Weighted clusters for the transverse-field Ising ferromagnet on a five-coordinated tetragonal net, J = (−1, −0.8), h = 2

Spins 1/2 with Pauli matrices X, Y, Z sit on an infinite five-coordinated tetragonal net. Its 3D cell has two sites (A1, A2), and A2(0,0,1) is A2 shifted by (0,0,1) cells. Each cell's five bonds form two symmetry classes:
class 1, J₁ = −1: A1–A2(0,0,1) (making dimers)
class 2, J₂ = −0.8: A1–A2, A1–A2(−1,0,0), A1–A2(0,1,0), A1–A2(−1,1,0) (making sheets)
H = Σ J ZᵢZⱼ − h Σ Xᵢ counts each bond once, with h = 2. Bound the ground-state energy per site, e.

Bounds are rounded outwards (lower ones down, upper ones up). Gaps and percentages come from the printed numbers.

Let z₁, z₂ be the means of ⟨ZZ⟩ over each class and x that of ⟨X⟩ over the sites. Then e = −0.5 z₁ − 1.6 z₂ − 2x. A site's X term anticommutes with its half of its bonds, of norm 2.1. Their squares add, so e ≥ −√(2² + 2.1²) ≥ −2.9000.

Any state bounds e from above. These repeat a unit along the given cell vectors, perhaps with commuting or disjoint gates on top, so that interval arithmetic can evaluate them on the infinite lattice.
optimized unit | repeated by | e ≤
two unentangled spins | (1,0,0) (0,1,0) (0,0,1) | −2.5761
two spins with 5 commuting gates exp(−iθSᶻSᶻ), one a bond, in local axes | (1,0,0) (0,1,0) (0,0,1) | −2.5830
one 16-site cluster | (2,−1,1) (1,2,−1) (0,1,1) | −2.5801
one 16-site cluster joined by four 4-site gates | (2,−1,1) (1,2,−1) (0,1,1) | −2.5821

For Anderson's cluster bound, spread one cell's total couplings, −1 for z₁, −3.2 for z₂ and −4 for x, over the matching terms in a cluster, to make an operator W. Averaged over its symmetry copies, ⟨W⟩ = 2e in the ground state, so e ≥ λ/2 for its lowest eigenvalue λ. The weights can be tuned, and other terms added with weights that cancel over equivalent places, since neither changes that average. These are six of 43 clusters tried with tuned weights, each the best trade-off of bound and simplicity in its size range, except V, picked as a weaker contrast:
I, a class-2 bond with three of its eight neighbours: A1, A2, A1(0,0,−1), A1(1,0,0), A1(0,−1,0)
II, A1 with its five neighbours: A1, A2(0,0,1), A2, A2(−1,0,0), A2(0,1,0), A2(−1,1,0)
III, a class-2 bond with six of its eight neighbours: A1, A2, A1(0,0,−1), A2(0,0,1), A1(1,0,0), A1(0,−1,0), A2(−1,0,0), A2(0,1,0)
IV, a class-1 bond with its eight neighbours: A1, A2(0,0,1), A2, A1(0,0,1), A2(−1,0,0), A2(0,1,0), A1(1,0,1), A1(0,−1,1), A2(−1,1,0), A1(1,−1,1)
V, a hexagon with four of its 18 neighbours: A1, A2, A1(0,0,−1), A2(−1,1,−1), A1(−1,1,−1), A2(−1,1,0), A2(0,0,−1), A1(1,−1,0), A1(−1,1,0), A2(−2,2,−1)
VI, a class-2 bond with its eight neighbours and two further sites: A1, A2, A1(0,0,−1), A2(0,0,1), A1(1,−1,0), A2(−1,1,0), A1(1,−1,1), A2(−1,1,−1), A1(1,0,0), A1(0,−1,0), A2(−1,0,0), A2(0,1,0)

The table has certified lower bounds on e, with the number of free weights in brackets. The gap is from a row's best bound to the best trial state's energy, relative to that energy's magnitude, 2.5830.
cluster | sites | bonds by class | equal weights | tuned weights | added pair terms | added three-site terms | gap | seconds
I | 5 | 1+3 | −2.7476 | −2.6282 (4) | −2.6282 (9) | −2.6282 (20) | 1.7% | 0.1
II | 6 | 1+4 | −2.7536 | −2.6087 (2) | none free | none free | 0.99% | 0.2
III | 8 | 2+7 | −2.6756 | −2.5990 (4) | −2.5958 (11) | −2.5956 (36) | 0.49% | 1
IV | 10 | 1+8 | −2.8090 | −2.5910 (1) | none free | none free | 0.31% | 0.5
V | 10 | 2+8 | −2.6885 | −2.6025 (3) | −2.5982 (14) | −2.5979 (58) | 0.58% | 3
VI | 12 | 2+11 | −2.7197 | −2.5894 (8) | −2.5854 (40) | not run | 0.093% | 14
On VI, tuned weights close 95% of the gap from −2.7197 and added pair terms 2.9%.

Number the sites of IV from 1 to 10. Each row's terms share its weight evenly.
for | terms | equal weight | mean in a ground state of that W | tuned weight
z₁ | 1–2 | −1 | 0.944 | −1
z₂ | 1–3, 1–5, 1–6, 1–9, 2–4, 2–7, 2–8, 2–10 | −3.2 | 0.673 | −3.2
x | 1, 2 | −0.8 | 0.233 | −2.5
x | 3, 4, 5, 6, 7, 8, 9, 10 | −3.2 | 0.730 | −1.5
Equal weights let x be 0.233 on site 1 but 0.730 on the equivalent site 3. Tuning gives these two terms the weights −1.3 and −0.19, and both means become 0.512 in a mixture of the tuned W's lowest states. With these rounded weights, interval Cholesky factorization proves W ≥ −5.1820, so e ≥ −2.5910.

The best lower bound is the table's entry for VI with added pair terms, whose certificate isn't printed. So −2.5854 ≤ e ≤ −2.5830, which is 0.0069 to 0.0093 below the unentangled state's −2.5761. Quantum Monte Carlo on 768 sites at temperature 1/10 gives an uncertified −2.5830 ± 0.0006.
uncertified mean | optimum of cluster VI | best trial state | difference × coefficient in e
z₁ | 0.7588 | 0.7652 | −0.0032
z₂ | 0.7557 | 0.7628 | −0.0114
x | 0.4984 | 0.4900 | 0.0168
The last column adds up to 0.0022, which differs from cluster VI's gap of 0.0024 owing to rounding.

Retuning cluster IV, without added terms, at other values of h gives these bounds, beside its uncertified means:
h | e ≥ | z₁ | z₂ | x
0.5 | −2.1299 | 0.99 | 0.99 | 0.12
1 | −2.2198 | 0.94 | 0.94 | 0.24
1.5 | −2.3719 | 0.87 | 0.87 | 0.37
2.5 | −2.8887 | 0.56 | 0.56 | 0.68
3 | −3.2678 | 0.38 | 0.38 | 0.82
4 | −4.1613 | 0.19 | 0.20 | 0.94
Used as a trial state at another h, the original ground state has energy e + (−x)(h − 2), which can't be below that row's bound. Since e ≤ −2.5830, h = 2.5 gives x ≤ (−2.8887 + 2.5830)/(−0.5) ≤ 0.612 and h = 1.5 gives x ≥ (−2.3719 + 2.5830)/0.5 ≥ 0.422.